A lower bound worked in full for PSe, (3e, 3o)

The bond length is set to 2.04 Å. H is the Coulomb Hamiltonian of 3 electrons in the 3 natural orbitals of a ²B₂ CASSCF/def2-SVP solution, with 23 inner orbitals (12 a₁, 1 a₂, 5 b₁, 5 b₂) kept full.

Orbitals (C2v labels; main atomic weights):
1 (a₁): σ on P; P 3s 63%, P 3p 30%
2 (b₂): π*; P 3p 76%, Se 4p 23%
3 (b₁): π*; P 3p 56%, Se 4p 21%, non-valence 23%

With E_pq = Σ_σ a†_pσ a_qσ, and leaving out the constant energy of the nuclei and inner orbitals, H = Σ h_pq E_pq + ½ Σ (pq|rs)(E_pq E_rs − δ_qr E_ps). The integrals below, rounded to whole millihartrees (mEh), define this finite model, whose lower bounds say nothing about the continuum. Those not related to them by permutation symmetry are zero.
h₁₁ = −1392, h₂₂ = −985, h₃₃ = −971
(11|11) = 489, (22|22) = 353, (33|33) = 469, (11|22) = 367, (11|33) = 456, (22|33) = 350
(12|12) = 64, (13|13) = 101, (23|23) = 17

Enclose its lowest doublet energy E by a trial state and a certificate short enough to check.

Energy bounds are rounded outwards (lower ones down, upper ones up), and floors on eigenvalues and the certificate's constant are rounded down. Gaps come from the printed energies.

The determinant Φ with occupations |210⟩ has E₀ = 2h₁₁ + h₂₂ + (11|11) + 2(11|22) − (12|12) = −2610. These orthogonal functions have its spin:
E₃₁²Φ/2, with coupling to Φ (13|13) = 101, lies −2h₁₁ + 2h₃₃ − (11|11) + (33|33) − 2(11|22) + 2(22|33) + (12|12) − (23|23) = 835 above it
On Φ and these, H − E₀ has the lower triangle [0; 101, 835]. The coefficients 1, −0.12 give E ≤ −2610 − 12.216/1.0144 ≤ −2622.04. Full CI, which is numerically exact, gives E ≤ −2622.043, so the correlation energy E₀ − E is 12.043 mEh.

On 3 electrons, H is a sum over pairs of K = (h + h′)/2 + v, where h and h′ act on the pair's two electrons and v is their repulsion. A doublet has on average 1.5 singlet and 1.5 triplet pairs. Each costs at least K's lowest eigenvalue for its spin (the D condition). The normalized pair 11 has 2×(−1392)/2 + 489 = −903.0, and 12 has (−1392 − 985)/2 + 367 ± 64. Here are K's blocks, as rounded lower triangles, each with a floor on its eigenvalues that was proved by exact elimination.
Singlet 11, 22, 33: [−903.0; 64.0, −632.0; 101.0, 17.0, −502.0] ≥ −938.2
Singlet 12: −757.5
Singlet 13: −624.5
Singlet 23: −611.0
Triplet 12: −885.5
Triplet 13: −826.5
Triplet 23: −645.0
So E ≥ −1.5×938.2 − 1.5×885.5 ≥ −2735.6, a gap of 943% of the correlation energy.

Holes give the Q condition. The full shell has the Fock elements F₁₁ = −1392 + 489 + 2×367 − 64 + 2×456 − 101 = 578, F₂₂ = −985 + 353 + 2×367 − 64 + 2×350 − 17 = 721 and F₃₃ = −971 + 469 + 2×456 − 101 + 2×350 − 17 = 992, and the energy tr(h + F) = −1057. Its 3 holes have −F for h and the same repulsion, and form 1.5 singlet and 1.5 triplet pairs.
Singlet 11, 22, 33: [−89.0; 64.0, −368.0; 101.0, 17.0, −523.0] ≥ −545.4
Singlet 12: −218.5
Singlet 13: −228.0
Singlet 23: −489.5
Triplet 12: −346.5
Triplet 13: −430.0
Triplet 23: −523.5
So E ≥ −1057 − 1.5×545.4 − 1.5×523.5 ≥ −2660.4, a gap of 319%.

Subtracting squares first does better. Let γ_pq = ⟨E_pq⟩ and Γ_pq,rs = Σ_στ ⟨a†_pσ a†_qτ a_sτ a_rσ⟩ = Γ_qp,sr = Γ_rs,pq in a real state, so that ⟨H⟩ = Σ h_pq γ_pq + ½ Σ (pr|qs) Γ_pq,rs. ‖B‖² is ⟨B†B⟩ summed over any spin components, P†_pq = a†_p↑a†_q↓ + a†_q↑a†_p↓ (one term if p = q), and σ_pq = a†_p σ a_q with Pauli's matrices.
s₁ = ‖P†₁₂‖² = 2 − γ₁₁ − γ₂₂ + Γ₁₂,₁₂ + Γ₁₂,₂₁
s₂ = ‖P†₁₁ + 0.13P†₃₃ + 0.11P†₂₂‖² = 1.029 − γ₁₁ − 0.0121γ₂₂ − 0.0169γ₃₃ + 0.5Γ₁₁,₁₁ + 0.00605Γ₂₂,₂₂ + 0.00845Γ₃₃,₃₃ + 0.11Γ₁₁,₂₂ + 0.13Γ₁₁,₃₃ + 0.0143Γ₂₂,₃₃
s₃ = ‖σ₁₁ − 0.26σ₃₃‖² = 3γ₁₁ + 0.2028γ₃₃ − 3Γ₁₁,₁₁ + 0.52Γ₁₃,₁₃ + 1.04Γ₁₃,₃₁ − 0.2028Γ₃₃,₃₃
s₄ = ‖σ₃₃ + 0.26σ₁₁‖² = 0.2028γ₁₁ + 3γ₃₃ − 0.2028Γ₁₁,₁₁ − 0.52Γ₁₃,₁₃ − 1.04Γ₁₃,₃₁ − 3Γ₃₃,₃₃
s₅ = ‖P†₂₂ − 0.11P†₁₁ − 0.01P†₃₃‖² = 1.0122 − 0.0121γ₁₁ − γ₂₂ − 0.0001γ₃₃ + 0.00605Γ₁₁,₁₁ + 0.5Γ₂₂,₂₂ + 0.00005Γ₃₃,₃₃ − 0.11Γ₁₁,₂₂ + 0.0011Γ₁₁,₃₃ − 0.01Γ₂₂,₃₃

In ⟨H⟩ − 47s₁ − 573.1s₂ − 74.8s₃ − 28.5s₄ − s₅, these coefficients change:
constant: −2×47 − 1.029×573.1 − 1.0122×1 ≥ −684.74
γ₁₁: −1392 + 47 + 573.1 − 3×74.8 − 0.2028×28.5 + 0.0121×1 ≈ −1002.07
γ₂₂: −985 + 47 + 0.0121×573.1 + 1 ≈ −930.07
γ₃₃: −971 + 0.0169×573.1 − 0.2028×74.8 − 3×28.5 + 0.0001×1 ≈ −1061.98
Γ₁₁,₁₁: 244.5 − 0.5×573.1 + 3×74.8 + 0.2028×28.5 − 0.00605×1 ≈ 188.12
Γ₁₂,₁₂: 367 − 47 = 320
Γ₁₂,₂₁: 64 − 47 = 17
Γ₁₃,₁₃: 456 − 0.52×74.8 + 0.52×28.5 ≈ 431.92
Γ₁₃,₃₁: 101 − 1.04×74.8 + 1.04×28.5 ≈ 52.85
Γ₂₂,₂₂: 176.5 − 0.00605×573.1 − 0.5×1 ≈ 172.53
Γ₃₃,₃₃: 234.5 − 0.00845×573.1 + 0.2028×74.8 + 3×28.5 − 0.00005×1 ≈ 330.33
Γ₁₁,₂₂: 64 − 0.11×573.1 + 0.11×1 ≈ 1.07
Γ₁₁,₃₃: 101 − 0.13×573.1 − 0.0011×1 ≈ 26.5
Γ₂₂,₃₃: 17 − 0.0143×573.1 + 0.01×1 ≈ 8.81
Sharing each, unrounded, among its equal moments gives new integrals, and a new K.
Singlet 11, 22, 33: [−625.82; 1.07, −585.00; 26.50, 8.81, −401.33] ≥ −628.91
Singlet 12: at least −629.07
Singlet 13: at least −547.26
Singlet 23: at least −629.03
Triplet 12: at least −663.07
Triplet 13: at least −652.95
Triplet 23: at least −663.03
So E ≥ −684.74 − 1.5×629.07 − 1.5×663.07 = −2622.95, a gap of 7.5%, and with the short trial state −2622.95 ≤ E ≤ −2622.04.

What each square buys, with the weights optimized afresh each time:
square | E ≥ with those up to it | E ≥ with all but it
s₁ | −2650.6 | −2631.1
s₂ | −2642.5 | −2649.2
s₃ | −2624.1 | −2642.5
s₄ | −2622.8 | −2623.5
s₅ | −2622.8 | −2622.8

A semidefinite program over all squares of aa, a†a† and a†a (DQG) certifies −2622.688 (a gap of 5.4%, in 0.01 s). Adding T1 and T2′, the sums of two squares of cubic operators whose three-electron terms cancel, gives −2622.044 (exact but for rounding).